The scattering length of the potential r e^(−r) + 12r e^(−2r) in the s wave, bounded by its Born series

In the continuum in three dimensions, H = −∇² + g v(r) (ħ = 1, mass ½), with v(r) = r e^(−r) + 12r e^(−2r). At zero energy and ℓ = 0 the radial function R approaches 1 − a/r. How tightly do N Born terms confine a at g = −0.25 and g = 1.5, and what changes with v multiplied by e^(−r)?

Bounds are rounded outwards (lower ones down, upper ones up), as is the limit on the eigenvalues x, but coefficients in formulas go to the nearest. Percentages, except shares of μ, come from the printed numbers.

Expand r R = Σ(−g)ⁿfₙ from the free solution f₀ = r. Later orders are bounded and solve −fₙ₊₁″ = v fₙ with fₙ₊₁(0) = 0. Then a = m₀g − m₁g² + m₂g³ − …, with mₙ = fₙ₊₁(∞).

v f₀ = r²e^(−r) + 12r²e^(−2r)
f₁ = 21/2 − (6 + 4r + r²)e^(−r) − (9/2 + 6r + 3r²)e^(−2r)
m₀ = 21/2 = 10.5
v f₁ = 21r e^(−r)/2 + (120r − 4r² − r³)e^(−2r) − (153r/2 + 54r² + 15r³)e^(−3r) − (54r + 72r² + 36r³)e^(−4r)
f₂ = 28843/864 − (21 + 21r/2)e^(−r) − (111/4 + 215r/8 − 7r²/4 − r³/4)e^(−2r) + (301/27 + 119r/6 + 28r²/3 + 5r³/3)e^(−3r) + (135/32 + 333r/32 + 63r²/8 + 9r³/4)e^(−4r)
m₁ = 28843/864 ≈ 33.38310
m₂ ≈ 116.6839, m₃ ≈ 413.0834, m₄ ≈ 1465.415, m₅ ≈ 5200.408, m₆ ≈ 18456.15

These are moments of a positive measure μ on the eigenvalues x of the Birman–Schwinger kernel K = √v (−∇²)⁻¹ √v, and a = ∫ g dμ/(1 + gx). Here Tr K = 5 and Tr K² = 1885/144 ≈ 13.090, which exceeds each x², so 0 < x < 1/0.27. For g > −0.27, Jensen's inequality for dμ shows that (21g/2)/(1 + 28843g/9072) is below a for repulsion and above it for attraction. For x dμ it gives a ≤ 21g/2 − (28843g²/864)/(1 + 3.49530g). For (1 − 0.27x)dμ, whose mean is (m₁ − 0.27m₂)/(m₀ − 0.27m₁) ≈ 1.26362, it gives a ≥ 2.25639g/(1 + 1.26362g) + 8.24361g/(1 + 100g/27). With m₀m₂ − m₁² ≈ 110.75, m₀m₃ − m₁m₂ ≈ 442.11 and m₁m₃ − m₂² ≈ 174.87, the two-point Gauss rule sharpens the first formula to (21g/2 + 8.53230g²)/(1 + 3.99194g + 1.57900g²). Decimals are shown rounded, while these formulas, the Born sums and the bounds use unrounded ones. The tables use such rules for N moments, fixing nodes at the ends of the range as needed (Radau, Lobatto), and gaps are relative to a as found by direct integration.

At g = −0.25 the sector has no bound state, since 0.25 < 0.27:
N | Born sum | lower | upper | gap
1 | −2.625 | −35.5 | −2.6 | 158%
2 | −4.711 | −30.8 | −12.7 | 87%
3 | −6.535 | −28.7 | −19.1 | 46%
4 | −8.148 | −26.2 | −20.771 | 26%
5 | −9.579 | −21.54 | −20.8370 | 3.4%
6 | −10.85 | −20.880 | −20.840378 | 0.19%
7 | −11.98 | −20.84122 | −20.8404417 | 0.0037%
Direct integration (uncertified) gives −20.8404433, so the four-term sum misses by 61% and the Gauss rule by 0.33%.

At g = 1.5 the series diverges, its radius being below m₀/m₁ ≈ 0.3145:
N | Born sum | lower | upper | gap
1 | 15.75 | 2.40 | 15.8 | 400%
2 | −59.36 | 2.73 | 4.30 | 47%
3 | 334.4 | 3.05 | 3.72 | 20%
4 | −1757 | 3.315 | 3.60 | 8.5%
5 | 9371 | 3.322 | 3.3558 | 1.0%
6 | −49860 | 3.34769 | 3.3543 | 0.20%
7 | 265500 | 3.34780 | 3.348329 | 0.016%
Direct integration (uncertified) gives 3.348260, so the upper bound has 88% of the slack at N = 4.

With v multiplied by e^(−r):
v f₀ = r²e^(−2r) + 12r²e^(−3r)
f₁ = 91/72 − (3/8 + r/2 + r²/4)e^(−2r) − (8/9 + 16r/9 + 4r²/3)e^(−3r)
m₀ = 91/72 ≈ 1.263889
v f₁ = 91r e^(−2r)/72 + 91r e^(−3r)/6 − (3r/8 + r²/2 + r³/4)e^(−4r) − (97r/18 + 70r²/9 + 13r³/3)e^(−5r) − (32r/3 + 64r²/3 + 16r³)e^(−6r)
f₂ = 125588837/129600000 − (91/288 + 91r/288)e^(−2r) − (91/81 + 91r/54)e^(−3r) + (15/512 + 37r/512 + 7r²/128 + r³/64)e^(−4r) + (5461/28125 + 6629r/11250 + 584r²/1125 + 13r³/75)e^(−5r) + (20/81 + 74r/81 + 28r²/27 + 4r³/9)e^(−6r)
m₁ ≈ 0.9690497
m₂ ≈ 0.7990299, m₃ ≈ 0.6646464
Now Tr K = 41/36 ≈ 1.1389, so 0 < x < 1/0.87. For g > −0.87, 0.970183g/(1 + 0.650864g) + 0.293705g/(1 + 100g/87) ≤ a ≤ 91g/72 − 0.969050g²/(1 + 0.824550g). At g = −0.25 that is −0.39272 ≤ a ≤ −0.392264, around the integrated −0.39230176, a gap of 0.12% instead of 46%. The Gauss rule (91g/72 + 0.204042g²)/(1 + 0.928160g + 0.0794402g²) gives a ≤ −0.39230149. Numerically, the largest x is 1/1.200 instead of 1/0.2818, and its share of μ 91% instead of 88%.